Saturation field of competing exchange on the Cairo pentagonal lattice with centred pentagons, J = (−1, 0.8, 1, 0.8, 0.5)

Spins 1/2 sit on the infinite Cairo pentagonal lattice with centred pentagons. Its 2D cell has ten sites (A1, A2, B1 to B4, C1 to C4), and B3(0,−1) is B3 shifted by (0,−1) cells. Each cell's 30 bonds form five symmetry classes:
class 1, J₁ = −1: A1–B1, A1–B2, A1–B3(0,−1), A1–B4, A2–B1(1,1), A2–B2(1,0), A2–B3, A2–B4 (making a connected net)
class 2, J₂ = 0.8: B1–B4(−1,0), B2–B3 (making dimers)
class 3, J₃ = 1: A1–C1, A1–C2, A1–C3, A1–C4, A2–C1, A2–C2(0,1), A2–C3(1,1), A2–C4(1,0) (spokes, making a connected net)
class 4, J₄ = 0.8: B1–C3, B2–C4, B3–C2(0,1), B4–C1 (spokes, making dimers)
class 5, J₅ = 0.5: B1–C2(−1,0), B1–C4, B2–C1, B2–C3(0,1), B3–C1, B3–C3(0,1), B4–C2, B4–C4(1,0) (spokes, making squares)
H = Σ J Sᵢ·Sⱼ − h Σ Sᶻᵢ counts each bond once, with ħ = 1. Bound h*, the least h at which the fully polarized state is a ground state.

Bounds are rounded outwards (lower ones down, upper ones up). Gaps come from the printed bounds.

Let p₁, p₂, p₃, p₄, p₅ average the singlet projector Π = 1/4 − S·S by class, and n average ν = 1/2 − Sᶻ. A cell's energy exceeds the polarized state's by 8p₁ − 1.6 p₂ − 8p₃ − 3.2 p₄ − 4p₅ + 10hn. Since 0 ≤ Πᵢⱼ ≤ νᵢ + νⱼ, and the antiferromagnetic couplings sum to 4 at A1, 2.6 at B1 and 3.8 at C1, h* ≤ 4.

Give a magnon, or one flipped spin, the amplitudes u = −2, −2, −1, −1, −1, −1, 2, 2, 2, 2 on A1, A2, B1, B2, B3, B4, C1, C2, C3, C4 in every cell. A bond's Π is then (Δu)²/2, and by class Σ(Δu)² is 8 × 1² = 8, 0, 8 × 4² = 128, 4 × 3² = 36 and 8 × 3² = 72. So h* ≥ (−8 + 128 + 0.8 × 36 + 0.5 × 72)/(2 × 28) = 33/10 = 3.3.

This optimized state lies below the polarized one for h under its entry, by interval arithmetic.
state | h* ≥
one magnon, with Bloch phases (0°, 0°) per cell | 3.310
A search for compact bound states of two, three or four magnons found none that beats one magnon.

Spread the coefficients of 8p₁ − 1.6 p₂ − 8p₃ − 3.2 p₄ − 4p₅ + 10hn over a cluster to make an operator W, perhaps with added terms whose weights cancel over equivalent places. If W ≥ 0, then summing its symmetry copies shows that no state lies below the polarized one, so h* ≤ h. Here is one of 12 clusters tried with tuned weights, the best trade-off of bound and simplicity in its size range:
I, a triangle with four of its eight neighbours: B1, C4, B4(−1,0), C3, C1(−1,0), A1(−1,0), A2(−1,−1)
The table has the best h at which a search by Newton's method certified each, to 0.001, with the number of free weights in brackets.
cluster | sites | equal weights | tuned weights | added pair terms | added three-site terms | gap relative to 3.310 | seconds
I | 7 | 3.553 | 3.311 (1) | none free | none free | 0.030% | 1

At h = 3.32, number the sites of I from 1 to 7 and share out these weights evenly:
Π, class 1, total 8: 8 over 1–7, 3–6
Π, class 2, total −1.6: −1.6 over 1–3
Π, class 3, total −8: −8 over 4–7, 5–6
Π, class 4, total −3.2: −3.2 over 1–4, 3–5
Π, class 5, total −4: −4 over 1–2, 2–3
ν, A sites, total 6.64: 6.64 over 6, 7
ν, B sites, total 13.28: 13.28 over 1, 3
ν, C sites, total 13.28: 3.08 over 2; 10.2 over 4, 5
With 1 to 6 flipped spins, W's lowest levels are 0.012, 0.12, 1.2, 6.8, 14, 23, and no other sector of flipped spins goes below the least of them. Interval Cholesky factorization proves W ≥ 0.012 outside the polarized state, where it vanishes, so h* ≤ 3.32. The table's 3.311 comes from a separate certificate at that h, with the weights tuned to seven decimals.

The best upper bound is the table's entry for I with tuned weights, whose certificate isn't printed. So 3.310 ≤ h* ≤ 3.311. The two sides are only 0.001 apart.